The ground-state spin of Cr₄V₄ as a pair of butterflies linked at the bodies

Sites 1, 2, 5, 6 are Cr³⁺ (s = 3/2); sites 3, 4, 7, 8 are V⁴⁺ (s = 1/2). H = Σ J Sᵢ·Sⱼ over 12 bonds (model values, cm⁻¹):
J = 20 on 1–3, 1–4, 2–3, 2–4, 5–7, 5–8, 6–7, 6–8
J = 16 on 1–5, 2–6
J = 10 on 1–2, 5–6
Without diagonalizing, which total spin from 0 to 8 has the least energy E(S)? M is the total Sᶻ.

Bounds are rounded outwards (lower ones down, upper ones up). Differences and the percentage come from the printed bounds.

Lieb–Mattis fails on the loop 1–2–3–1, with its 3 antiferromagnetic bonds. A best collinear state turns 3, 4, 5, 6 down and frustrates 1–2, 5–6, for an energy −237 + 2×45 = −147 and |M| = 0.

S(A) sums the spins on the sites A, and a ⊗ b → c gives the sizes of two spins and of their sum. In a coupled state Sᵢ acts as gᵢS(A) (projection theorem), with g = 1 at first. Joining A to B adds the energy K times the product S(A)·S(B), where K = Σ J gᵢgⱼ over the bonds between them:
  Align S(1,7,8) to 5/2: g = 1/5 for s = 1/2 and 3/5 for s = 3/2.
  Align S(3,4,6) to 5/2: g = 1/5 for s = 1/2 and 3/5 for s = 3/2.
  S₂ with S(3,4,6), 3/2 ⊗ 5/2 → 1: product (2 − 3.75 − 8.75)/2 = −5.25, K = 2×20×(1/5) + 16×(3/5) = 17.6, energy −92.4; g scales by (3.75 − 5.25)/2 = −3/4 and 7/4.
  S(2,3,4,6) with S₅, 1 ⊗ 3/2 → 5/2: product (8.75 − 2 − 3.75)/2 = 1.5, K = 10×(21/20) = 10.5, energy 15.75; g scales by (2 + 1.5)/8.75 = 2/5 and 3/5.
  S(1,7,8) with S(2…6), 5/2 ⊗ 5/2 → 0: product (0 − 8.75 − 8.75)/2 = −8.75, K = 10×(−3/10)×(3/5) + 2×20×(7/50)×(3/5) + 16×(3/5)×(3/5) + 2×20×(1/5)×(3/5) + 2×20×(1/5)×(21/50) = 15.48, energy −135.45.
So min E ≤ −92.4 + 15.75 − 135.45 = −212.1, with S = 0. A matrix-product state certifies E(0) ≤ −225.54. Any sector with a lower bound above that is out.

Split H − 63.5M into solvable pieces, whose minima add up to a lower bound. M′ is a piece's own M:
  7 S₁·S(3,4) − 10.5M′ is least at 3/2 ⊗ 1 → 1/2: 7×(−2.5) − 10.5×(1/2) = −22.75; likewise S₂·S(3,4), S₅·S(7,8) and S₆·S(7,8)
  8 S₁·S(3,4,5) − 16M′ is least at 3/2 ⊗ 5/2 → 1: 8×(−5.25) − 16×1 = −58; likewise S₂·S(3,4,6), S₅·S(1,7,8) and S₆·S(2,7,8)
  2.5 S(1,2,3)² − 10.5M′ is least at spin 3/2: 2.5×3.75 − 10.5×(3/2) = −6.375; likewise S(1,2,4)², S(5,6,7)² and S(5,6,8)²
Bonds in several pieces get their full J: 2×5 = 10 on 1–2; 8 + 7 + 5 = 20 on 1–3; 2×8 = 16 on 1–5 (and bonds equivalent by symmetry). The pieces' fields total 2×16 + 3×10.5 = 63.5 on every site. Subtract the squares' s(s+1) terms, 82.5. The sum is −4×22.75 − 4×58 − 4×6.375 − 82.5 = −431, so at M = S, E(S) ≥ −431 + 63.5S. That reaches −225.54 at S ≈ 3.24, and excludes S ≥ 4.

A moment bound minimizes ⟨H⟩ requiring only ⟨O†O⟩ ≥ 0 for spin polynomials O of a given degree (at degree 3, scalars and vectors on connected sites), and that S² acts as S(S+1) in the moments used. Optimality adds two facts about a sector's lowest state: ⟨[H, Sᵢ·Sⱼ×Sₖ]⟩ = 0, and ⟨[O, [H, O]]⟩ ≥ 0 for O = Σ c Sᵢ·Sⱼ. Certified bounds on E(S) (costs are for S = 0), with a dash where one wasn't run:
S | multiplets | degree 1 (7 moments, <0.1 s) ≥ | degree 2 (53, <0.1 s) ≥ | + optimality (53, 0.1 s) ≥ | + degree 3 (185, 0.7 s) ≥ | trial ≤
0 | 46 | −315.01 | −229.68 | −228.94 | −225.63 | −225.54
1 | 120 | −302.70 | −216.90 | −216.39 | −213.16 | −211.70
2 | 152 | −278.08 | −191.14 | – | – | –
3 | 140 | −241.16 | −152.22 | – | – | –
The spins not listed are already excluded.

Degree 1 removes none; degree 2 removes S = 1, 2 and 3. E(0) is enclosed to 0.09 cm⁻¹ (0.040% of 225.54). So the ground state has S = 0, as the collinear state suggests. The lowest level of another spin lies between −213.16 + 225.54 = 12.38 and −211.7 + 225.63 = 13.93 cm⁻¹ higher.

Uncertified, symmetrized ⟨Sᵢ·Sⱼ⟩ at S = 0 in the last relaxation (trial state in brackets), for one bond of each symmetry class: 0.29 (0.30) on 1–2, −0.80 (−0.80) on 1–3, −3.22 (−3.23) on 1–5.